Weighted cluster bounds for the extended Hubbard model on the triangular necklace at n = 1

Spin-½ electrons move on an infinite one-dimensional lattice with sites A, B and C in each cell. Each cell's bonds, with the far end's cell offset in brackets, are of three types:
  α (in triangles): A–B, A–C
  β (in triangles): B–C
  γ (backbone): A–A(1)
Coordination numbers are 4 for A, and 2 for B and C.

  H = Σ_bonds [−t T_ij + V q_i q_j] + Σ_sites (U/2) q_i²,

with T_ij = Σ_σ (c†_iσ c_jσ + h.c.) and q_i = n_i − 1. Here t = 1, V = 1 and U = 4. There is n = 1 electron per site, and e is the ground-state energy per site. How well do clusters of 2 to 8 sites bound e from below?

Bounds are rounded outwards (lower ones down, upper ones up), and levels are rounded down unless marked “about”. Unless stated otherwise, gaps and percentages come from the printed numbers.

Single bonds. Sharing each site's terms equally among its bonds writes H as a sum of two-site operators h.
  α, 2 per cell (1 = A, 2 = B): h = −T_12 + q_1 q_2 + 0.5 q_1² + q_2². With N = 0 to 4 electrons the lowest levels are 2.5, 0.75 − 0.25√17 ≥ −0.2808, 0.25 − 0.25√65 ≥ −1.7656, 0.75 − 0.25√17 ≥ −0.2808 and 2.5.
  β, 1 per cell (1 = B, 2 = C): h = −T_12 + q_1 q_2 + (q_1² + q_2²). The levels are 3, 0, 0.5 − 0.5√17 ≥ −1.5616, 0 and 3.
  γ, 1 per cell (1 = A, 2 = A): h = −T_12 + q_1 q_2 + 0.5(q_1² + q_2²). The levels are 2, −0.5, −2, −0.5 and 2.
The minima add, so e ≥ [2 × (−1.7656) − 1.5616 − 2]/3 ≥ −2.3643.

Upper bounds come from trial states. Uncorrelated sites, filled at random so as to minimize just the on-site terms, have energy 0. A Hartree–Fock state in a doubled cell (local spins up to 0.35, hardly any net spin) gives e ≤ −0.6130. Matrix-product states of bond dimension 16, 40 and 100 give e ≤ −0.6966, −0.7202 and −0.7225. A gap is the distance from a lower bound to −0.7225, relative to the energy 0.7225 gained over the uncorrelated sites.

Anderson's clusters. Averaging a ground state over the lattice's symmetries keeps its energy and gives equivalent terms equal means. The equivalent sites are B ~ C. So if a cluster operator h has the same total coefficient, for each type of term, as one cell of H − μ Σ q_i, then 3e = ⟨h⟩, which is at least the lowest level λ of h over all sectors of particle number and Sᶻ. Each bound has its own best μ, and a cluster's means refer to a mixture of the lowest states of h with the right density. Several clusters (I, II, …) may share h, and then their λ add. In equal sharing, each of them counts once for every symmetric copy that it has per cell. The table gives the lower bound on e when each total is shared equally, and when the shares are optimized. Sites are named by position, so B1 is site B of cell 1.
row | sites | shape | bonds | largest sector | equal weights | optimized | gap | seconds
(a) | A0 B0 C0; A0 B0 A1 | triangle; path | 2α 1β; 1α 1γ | 9 | −1.4595 | −1.0956 | 52% | <0.1
(b) | A0 B0 C0 A1 | triangle, one dangling site | 2α 1β 1γ | 36 | −1.0279 | −1.0175 | 41% | 0.1
(c) | A0 B0 C0 A1 B1 | triangle, two dangling sites | 3α 1β 1γ | 100 | −1.1317 | −0.9980 | 38% | 0.2
(d) | A0 A1 B1 C1 A2 | triangle, two dangling sites | 2α 1β 2γ | 100 | −0.8565 | −0.8016 | 11% | 0.2
(e) | A0 B0 C0 A1 B1 C1 | two triangles | 4α 2β 1γ | 400 | −0.9853 | −0.9853 | 36% | 0.1
(f) | A0 B0 C0 A1 B1 C1 A2 | two triangles, one dangling site | 4α 2β 2γ | 1225 | −0.8360 | −0.7858 | 8.8% | 2
(g) | A0 B0 C0 A1 B1 C1 A2 B2 | two triangles, two dangling sites | 5α 2β 2γ | 4900 | −0.9523 | −0.7858 | 8.8% | 10
(h) | A0 A1 B1 C1 A2 B2 C2 A3 | two triangles, two dangling sites | 4α 2β 3γ | 4900 | −0.8371 | −0.7723 | 6.9% | 5
With equal weights (c), (e), (g) and (h) each lose to some smaller cluster. Optimized, (d) with 5 sites beats every equal-weight row.

Number the sites as listed, from 1. Row (a) has bonds α 12 13, β 23 in I and α 12, γ 13 in II. Its optimized weights, at μ = 0.55, round to
  h on I = −1.54(T_12 + T_13)/2 − T_23 − 0.08 q_1² + 3.77(q_2² + q_3²)/2 + 0.78(q_1 q_2 + q_1 q_3)/2 + q_2 q_3 − 0.38 q_1 − 1.1(q_2 + q_3)/2.
  h on II = −0.46 T_12 − T_13 + 1.8 q_1² + 0.28 q_3² + 0.23 q_2² + 1.22 q_1 q_2 + q_1 q_3 − 0.1 q_1 − 0.07 q_3.
With 0, 1, 2, … electrons the lowest levels are about 6.95, 1.83, −1.580, −1.576, −1.579, 0.26, 3.99 on I; 4.70, 0.19, −1.714, −1.710, −1.713, 0.04, 4.36 on II. The proved minima give e ≥ [−1.5801 − 1.7137]/3 ≥ −1.0980. A separate certificate, not shown, has less rounded coefficients, and its own minima over all particle numbers give −1.0956.

Row (c) has bonds α 12 13 45, β 23, γ 14. Its optimized weights, at μ = 1.39, round to
  h = −1.74(T_12 + T_13)/2 − 0.26 T_45 − T_23 − T_14 + 1.45 q_1² + 0.55 q_4² + 4(q_2² + q_3²)/2 + 2.12(q_1 q_2 + q_1 q_3)/2 − 0.12 q_4 q_5 + q_2 q_3 + q_1 q_4 − 0.86 q_1 − 0.53 q_4 − 2.8(q_2 + q_3)/2 + 0.02 q_5.
The levels are about 14.17, 6.83, 1.11, −1.39, −2.998, −2.995, −2.992, −2.975, −1.38, 1.31, 5.83. The proved minimum gives e ≥ −2.9976/3 = −0.9992. A separate certificate with less rounded coefficients gives −0.9980.

Row (d) has bonds α 23 24, β 34, γ 12 25. Its optimized weights, at μ = 1.04, round to
  h = −2(T_23 + T_24)/2 − T_34 − (T_12 + T_25)/2 + 0.21(q_1² + q_5²)/2 + 1.79 q_2² + 4(q_3² + q_4²)/2 + 2(q_2 q_3 + q_2 q_4)/2 + q_3 q_4 + (q_1 q_2 + q_2 q_5)/2 − 0.19(q_1 + q_5)/2 − 0.85 q_2 − 2.08(q_3 + q_4)/2.
The levels are about 13.12, 5.82, 0.22, −1.58, −2.34, −2.404, −2.405, −2.33, −0.88, 2.11, 6.88. The proved minimum gives e ≥ −2.4052/3 ≥ −0.8018. A separate certificate with less rounded coefficients gives −0.8016.

Row (h) has bonds α 23 24 56 57, β 34 67, γ 12 25 58. In its certificate, at μ = 1.19, h is the sum over rows of the coefficient times the average of the operators.
operators | equal share | mean at equal shares (uncertified) | optimized coefficient, rounded
T_ij on γ bonds, total −1:
  T_12, T_58 | 2/3 | 1.54 | −0.47
  T_25 | 1/3 | 0.60 | −0.53
q_i² on A, total 2:
  q_1², q_8² | 1/2 | 0.32 | 0.15
  q_2², q_5² | 1/2 | 0.38 | 1.85
q_i q_j on γ bonds, total 1:
  q_1 q_2, q_5 q_8 | 2/3 | −0.23 | 0.45
  q_2 q_5 | 1/3 | −0.07 | 0.55
q_i on A, total −1.19:
  q_1, q_8 | 1/2 | 0.17 | −0.27
  q_2, q_5 | 1/2 | −0.02 | −0.92
The terms that leave no choice add −2(T_23 + T_24 + T_56 + T_57)/4 − (T_34 + T_67)/2 + 4(q_3² + q_4² + q_6² + q_7²)/4 + 2(q_2 q_3 + q_2 q_4 + q_5 q_6 + q_5 q_7)/4 + (q_3 q_4 + q_6 q_7)/2 − 2.38(q_3 + q_4 + q_6 + q_7)/4.
The levels are about 13.57, 9.40, 5.73, 2.79, 0.19, −0.96, −1.82, −2.10, −2.316, −2.319, −2.318, −2.15, −1.60, −0.26, 1.18, 3.40, 6.43. The proved minimum gives e ≥ −2.3193/3 = −0.7731. A separate certificate with less rounded coefficients gives −0.7723. Equal weights let ⟨T_12⟩ exceed ⟨T_25⟩ by 0.94, and the optimum brings both to about 1.17.

Reweighting (h) gains 0.0648, or 57% of its gap at equal weights. By the unrounded bounds of separate runs, reweighting only T_ij gives 40% of that gain, only q_i q_j gives 23%, only q_i gives 10% and only q_i² gives 7%. Reweighting all but T_ij gives 84%, all but q_i q_j gives 99%, all but q_i gives 78% and all but q_i² gives 46%.

The gap 0.0498 of (h) splits among the terms of H by the difference of their uncertified means:
term | coefficient per site | mean in the bound | in the best trial state | part of the gap
T_ij on α bonds | −2/3 | 0.4858 | 0.4383 | 0.0317
T_ij on β bonds | −1/3 | 1.4514 | 1.5219 | −0.0235
T_ij on γ bonds | −1/3 | 1.1654 | 0.9909 | 0.0582
q_i² on A | 2/3 | 0.3549 | 0.3166 | −0.0255
q_i² on B and C | 4/3 | 0.2374 | 0.2350 | −0.0032
q_i q_j on α bonds | 2/3 | −0.0397 | −0.0375 | 0.0015
q_i q_j on β bonds | 1/3 | −0.1675 | −0.1791 | −0.0039
q_i q_j on γ bonds | 1/3 | −0.1407 | −0.0972 | 0.0145

Result: −0.7723 ≤ e ≤ −0.7225, a gap of 6.9%. The lower bound comes from the separate certificate for row (h). The best mean-field energy found, −0.6130, is too high by 0.1095 to 0.1593.